Testing the largest local energy for a quartic-plus-sextic potential on the line

(a) A particle on the line has H = −d²/dx² + V with V = 2x⁶ − x⁴ (ħ²/2m = 1). E₀ is its lowest energy. The ground state has no node, so work among even states. By symmetry all formulas are written for x > 0. Let φ > 0 have −φ′/φ = W, where W = −4x³. Prove or refute the claim E₀ ≤ sup Hφ/φ.
(b) As in (a), with V = 2x⁶ − 2x⁴ and W = −4x³ − x/2.
(c) As in (a), with V = 2x⁶ − 4x⁴ and W = −4x³ − 3x.

Bounds are rounded outwards (lower ones down, upper ones up). Gaps and percentages come from the rounded numbers as printed.

(a) The local energy is U = Hφ/φ = V + W′ − W². Here
  W′ = −12x² and W² = 16x⁶
  U = −14x⁶ − x⁴ − 12x²
  −U = 14x⁶ + x⁴ + 12x² ≥ 0
so sup U ≤ 0. That would bound E₀ if φ were a trial state, but it is not normalizable.

The other half of Barta's inequality, E₀ ≥ inf U, holds for any other W too, and needs no decay. With W = ax, U = 2x⁶ − x⁴ − a²x² + a, and inf U is largest near a = 0.885. For W = x,
  W′ = 1 and W² = x²
  U = 2x⁶ − x⁴ − x² + 1
  U − 7/16 = 2x⁶ − x⁴ − x² + 9/16 = 2x²(x² − 1/2)² + (x² − 3/4)² ≥ 0
so E₀ ≥ 7/16 > 0.437. That exceeds 0, so the claim is false.

Upper bound. Take ψ = (1 + x²)χ with χ = e^(−3x²/2), so that ψ′/χ = −3x³ − x. Averaging over the normalized χ², ⟨xⁿ⁺²⟩/⟨xⁿ⟩ = (n + 1)/6, so ⟨x²⟩ = 1/6, ⟨x⁴⟩ = 1/12, ⟨x⁶⟩ = 5/72, ⟨x⁸⟩ = 35/432 and ⟨x¹⁰⟩ = 35/288. Then
  norm = ⟨x⁴ + 2x² + 1⟩ = 1/12 + 1/3 + 1 = 17/12
  kinetic = ⟨9x⁶ + 6x⁴ + x²⟩ = 5/8 + 1/2 + 1/6 = 31/24
  potential = ⟨2x¹⁰ + 3x⁸ − x⁴⟩ = 35/144 + 35/144 − 1/12 = 29/72
and E₀ ≤ (31/24 + 29/72)/(17/12) = 61/51 < 1.197.

So 0.437 ≤ E₀ ≤ 1.197, a gap of 63% of the zero-point energy (1.21). Numerically (uncertified) E₀ ≈ 1.1710. On the same scale the lower bound misses it by 61%, and the upper by 2.1%.

(b) Here
  W′ = −12x² − 1/2 and W² = 16x⁶ + 4x⁴ + x²/4
  U = −14x⁶ − 6x⁴ − 49x²/4 − 1/2
  −1/2 − U = 14x⁶ + 6x⁴ + 49x²/4 ≥ 0
so sup U ≤ −1/2 = −0.5. That would bound E₀ if φ were a trial state, but it is not normalizable.

With W = ax, U = 2x⁶ − 2x⁴ − a²x² + a, and inf U is largest near a = 0.657. For W = x,
  W′ = 1 and W² = x²
  U = 2x⁶ − 2x⁴ − x² + 1
  U + 1/8 = 2x⁶ − 2x⁴ − x² + 9/8 = 2x²(x² − 1)² + 2(x² − 3/4)² ≥ 0
so E₀ ≥ −1/8 = −0.125. That exceeds −1/2, so the claim is false.

Upper bound. Take ψ = (1 + 3x²/2)χ with χ = e^(−3x²/2), so that ψ′/χ = −9x³/2. Averaging over the normalized χ², ⟨xⁿ⁺²⟩/⟨xⁿ⟩ = (n + 1)/6, so ⟨x²⟩ = 1/6, ⟨x⁴⟩ = 1/12, ⟨x⁶⟩ = 5/72, ⟨x⁸⟩ = 35/432 and ⟨x¹⁰⟩ = 35/288. Then
  norm = ⟨9x⁴/4 + 3x² + 1⟩ = 3/16 + 1/2 + 1 = 27/16
  kinetic = ⟨81x⁶/4⟩ = 45/32
  potential = ⟨9x¹⁰/2 + 3x⁸/2 − 4x⁶ − 2x⁴⟩ = 35/64 + 35/288 − 5/18 − 1/6 = 43/192
and E₀ ≤ (45/32 + 43/192)/(27/16) = 313/324 < 0.967.

So −0.125 ≤ E₀ ≤ 0.967, a gap of 89% of the zero-point energy (1.23). Numerically (uncertified) E₀ ≈ 0.9317. On the same scale the lower bound misses it by 86%, and the upper by 2.9%.

(c) Here
  W′ = −12x² − 3 and W² = 16x⁶ + 24x⁴ + 9x²
  U = −14x⁶ − 28x⁴ − 21x² − 3
  −3 − U = 14x⁶ + 28x⁴ + 21x² ≥ 0
so sup U ≤ −3. That would bound E₀ if φ were a trial state, but it is not normalizable.

With W = ax³, U = (2 − a²)x⁶ − 4x⁴ + 3ax², and inf U is largest near a = 0.709. For W = x³/2,
  W′ = 3x²/2 and W² = x⁶/4
  U = 7x⁶/4 − 4x⁴ + 3x²/2
  U + 1 = 7x⁶/4 − 4x⁴ + 3x²/2 + 1 = (x² − 4/3)²(7x²/4 + 23/48) + (3/16)(x² − 8/9)² ≥ 0
so E₀ ≥ −1. That exceeds −3, so the claim is false.

Upper bound. Take ψ = (1 + 2x²)χ with χ = e^(−5x²/4), so that ψ′/χ = 3x/2 − 5x³. Averaging over the normalized χ², ⟨xⁿ⁺²⟩/⟨xⁿ⟩ = (n + 1)/5, so ⟨x²⟩ = 1/5, ⟨x⁴⟩ = 3/25, ⟨x⁶⟩ = 3/25, ⟨x⁸⟩ = 21/125 and ⟨x¹⁰⟩ = 189/625. Then
  norm = ⟨4x⁴ + 4x² + 1⟩ = 12/25 + 4/5 + 1 = 57/25
  kinetic = ⟨25x⁶ − 15x⁴ + 9x²/4⟩ = 3 − 9/5 + 9/20 = 33/20
  potential = ⟨8x¹⁰ − 8x⁸ − 14x⁶ − 4x⁴⟩ = 1512/625 − 168/125 − 42/25 − 12/25 = −678/625
and E₀ ≤ (33/20 − 678/625)/(57/25) = 471/1900 < 0.25.

So −1.00 ≤ E₀ ≤ 0.25, a gap of 50% of the zero-point energy (2.49). Numerically (uncertified) E₀ ≈ 0.124. On the same scale the lower bound misses it by 45%, and the upper by 5.1%.